Hydrogen in a spherical cavity with a Robin wall: local-energy bounds

In atomic units, H = −½∇² − 1/r acts in the 3D continuum region r < 10, with ∂ψ/∂r = −0.25ψ at r = 10. Bound E, the lowest level with ℓ = 1, from both sides. Levels are counted within that sector.

Bounds are rounded outwards (lower ones down, upper ones up). Gaps come from the printed numbers.

Put r = 10x and write the radial function as r f(x). On 0 < x < 1,
  Hf = [−x f″ − 4f′ − 20f]/(200x).
The boundary condition is f′(1) = −(7/2)f(1). If f > 0 inside, E lies between the extremes of the local energy e = Hf/f (Barta). For e to stay finite, f needs f′(0) = −5f(0) (the cusp).

For f = a₀ + a₁x + a₂x² that means 5a₀ + a₁ = 0 and 7a₀ + 9a₁ + 11a₂ = 0, so f = 11 − 55x + 38x². It has a zero between 0 and 1/2, since f(1/2) = −7, and gives no bound.

Degree 7 allows:
  f = 205 − 1025x + 2515x² − 3838x³ + 3826x⁴ − 2427x⁵ + 889x⁶ − 143x⁷,
  f′ = −1025 + 5030x − 11514x² + 15304x³ − 12135x⁴ + 5334x⁵ − 1001x⁶,
  f″ = 5030 − 23028x + 45912x² − 48540x³ + 26670x⁴ − 6006x⁵,
  200x·Hf = −4650x + 18784x² − 30368x³ + 20560x⁴ + 534x⁵ − 7770x⁶ + 2860x⁷,
  e = (−2325 + 9392x − 15184x² + 10280x³ + 267x⁴ − 3885x⁵ + 1430x⁶)/(20500 − 102500x + 251500x² − 383800x³ + 382600x⁴ − 242700x⁵ + 88900x⁶ − 14300x⁷).
Expand both polynomials in x^j(1 − x)^(7 − j):
j | numerator | denominator | ratio
0 | −2325 | 20500 | −0.1134
1 | −6883 | 41000 | −0.1679
2 | −7657 | 67000 | −0.1143
3 | −6135 | 53700 | −0.1142
4 | −3988 | 29900 | −0.1334
5 | −1189 | 10300 | −0.1154
6 | −262 | 2100 | −0.1248
7 | −25 | 200 | −0.1250
The denominators are positive, so f has no other zero and e is a weighted mean of the ratios. Rows 1 and 0 prove −0.1679 ≤ E ≤ −0.1134. Subdivision sharpens that to −0.1312 ≤ E ≤ −0.1134, with e least near x = 0.30.

The next level in the sector is Δ ≈ 0.107 higher. Polynomials fitted to flatten e about a numerical solution's energy, checked exactly, give:
degree | lower | upper | gap/Δ | seconds
4 | −0.27 | −0.02 | 2.3 | 0.007
6 | −0.137 | −0.115 | 0.21 | 0.009
8 | −0.12726 | −0.12652 | 0.0069 | 0.01
10 | −0.126905 | −0.126890 | 1.4e-4 | 0.02
13 | −0.126897705 | −0.126897684 | 2.0e-7 | 0.02

At E ≈ −0.1269 the eigenfunction's series begins 1 − 5x + 12.5x² − 21.0x³ + 26.4x⁴ − 26.5x⁵, and f/205 begins 1 − 5x + 12.3x² − 18.7x³ + 18.7x⁴ − 11.8x⁵. The printed f of degree 7 has ⟨r⟩ ≈ 5.071, against 4.970 for the eigenfunction (both uncertified). Its bounds are 0.17 Δ apart, while its mean energy is only 6.6e-4 Δ above E (from unrounded values).

Local-energy bounds on the lowest level at four values of ℓ:
ℓ | lower | upper
0 | −0.50001 | −0.50000
1 | −0.12690 | −0.12689
2 | −0.04552 | −0.04551
3 | 0.01874 | 0.01875
So E lies above the lowest level of ℓ = 0, and below every level of ℓ = 2 and 3.